Ground-state bootstrap of two coupled Kerr oscillators

Bosonic modes a and b have, with no cut-off on the number of quanta,
  H = a†²a² − a†a + b†²b² − b†b + 2(a†b† + ab).
Bound its lowest eigenvalue E₀ on both sides.

Bounds, including derived ones, are rounded outwards (lower ones down, upper ones up). Widths and growth factors come from the printed numbers, and keep two significant digits.

H conserves a†a − b†b. Means are taken in a ground state, averaged over all phase rotations that fix H, (a, b) → (b, a) and complex conjugation, so they are real. The equations of motion are
  [a, H] = 2a†a² − a + 2b†
  [b, H] = 2b†b² + 2a† − b
Stationarity, ⟨[O, H]⟩ = 0, gives
  O = ab: 2⟨a†a²b⟩ + 2⟨b†ab²⟩ + 2⟨a†a⟩ − 2⟨ab⟩ + 2⟨b†b⟩ + 2 = 0
No operator lowers the ground energy, so ⟨O†[H, O]⟩ ≥ 0:
  O = a: −2⟨a†²a²⟩ + ⟨a†a⟩ − 2⟨ab⟩ ≥ 0
  O = a†: 2⟨a†²a²⟩ + 3⟨a†a⟩ + 2⟨ab⟩ − 1 ≥ 0
  O = a†a: −2⟨ab⟩ ≥ 0
  O = a†b: 2⟨a†²b†a²b⟩ − 2⟨a†b†²ab²⟩ − 2⟨a†a²b⟩ + 4⟨a†b†ab⟩ + 2⟨b†ab²⟩ − 2⟨b†²b²⟩ − 4⟨ab⟩ ≥ 0

For a short certificate, H equals −7.24 + Σ v†Gv, where the positive pivots of G's Gaussian elimination show that it is a sum of squares:
  v = (ab, b†b, a†a, a†b†, 1), G = [0.603, −0.3351, −0.246, −0.112, 2.04; −0.3351, 0.689, −0.48095, 0.0211, −1.02395; −0.246, −0.48095, 0.9571, 0.13, −1.0828; −0.112, 0.0211, 0.13, 0.0369, −0.4231; 2.04, −1.02395, −1.0828, −0.4231, 7.1173], pivots ≈ 0.60, 0.50, 0.098, 0.0011, 0.035
    v†Gv = 0.9571a†²a² − 0.116(a†²b†a + a†a²b) − 0.112(a†²b†² + a²b²) − 0.322a†b†ab − 0.314(a†b†²b + b†ab²) + 0.689b†²b² − 1.1716a†a + 1.768(a†b† + ab) − 1.322b†b + 7.1542
  v = (b², a†b, a†²), G = [0.311, 0.314, 0.112; 0.314, 0.322, 0.116; 0.112, 0.116, 0.0429], pivots ≈ 0.31, 0.0050, 8.5×10⁻⁴
    v†Gv = 0.0429a†²a² + 0.116(a†²b†a + a†a²b) + 0.112(a†²b†² + a²b²) + 0.322a†b†ab + 0.314(a†b†²b + b†ab²) + 0.311b†²b² + 0.1716a†a + 0.232(a†b† + ab) + 0.322b†b + 0.0858
So E₀ ≥ −7.24.

By themselves, squares O†O with O above degree 2 add nothing, since their leading terms can't cancel. They count in the rows that impose both ⟨O†O⟩ ≥ 0 and ⟨O†[H, O]⟩ ≥ 0. The table has the least and greatest ⟨H⟩ that the constraints allow, for all O up to a degree, from exactly checked semidefinite duals. The width between them is relative to 2.62, the best upper bound's gain over the best coherent state, whose energy is about −4.5.

constraints | free moments | lower | upper | width | seconds
squares only | 6 | −7.168 | none | — | 0.03
both, degree 2 | 8 | −7.168 | −3.38 | 1.4 | 0.06
both, degree 3 | 13 | −7.162 | −6.48 | 0.26 | 0.1
both, degree 4 | 19 | −7.12343 | −6.94 | 0.070 | 0.3
both, degree 5 | 26 | −7.12310563 | −7.12310561 | 7.6×10⁻⁹ | 1

A trial state with 30 oscillator states a mode gives E₀ ≤ −7.12310562. With constraints left out at degree 4, each bound's distance from the opposite end of the best interval, [−7.12310563, −7.12310562], grows by the factor in brackets:

restriction | lower | upper
O above degree 2 only annihilates | −7.161 (×120) | −5.74 (×7.6)
O above degree 2 has at most one creation operator | −7.136 (×40) | −6.63 (×2.7)
no O above degree 2 mixes modes | −7.142 (×58) | −4.16 (×16)
⟨O†[H, O]⟩ ≥ 0 only to degree 3, stationarity kept | −7.12343 (×1.0) | −6.94 (×1.0)
⟨O†O⟩ only to degree 3 | −7.134 (×34) | −6.84 (×1.5)

With ⟨H⟩ at most the trial state's energy, the constraints bound other means, beside uncertified values.

mean of | certified at degree 4 | an optimum with squares only
a†a | [1.82306, 1.82355] | 1.85
a†²a² | [2.2001, 2.2023] | 2.20
a†b† + ab | [−3.9403, −3.9385] | −3.94
a†b†ab | [4.0231, 4.0259] | 4.04

The best coherent state, rounded to a = −1.2 and b = 1.2, gives E₀ ≤ −4.492. On the Fock states |0, 0⟩, |1, 1⟩, |2, 2⟩, |3, 3⟩, |4, 4⟩,
  H = [0, 2, 0, 0, 0; 2, −2, 4, 0, 0; 0, 4, 0, 6, 0; 0, 0, 6, 6, 8; 0, 0, 0, 8, 16],
and the vector (0.25, −0.89, 1, −0.58, 0.2) gives E₀ ≤ −7.060. The ratio ⟨a†²a²⟩/⟨a†a⟩² is in [0.6616, 0.6627], so the number distribution is narrower than Poisson's. The covariance of a†a and b†b is positive, in [0.6977, 0.7024].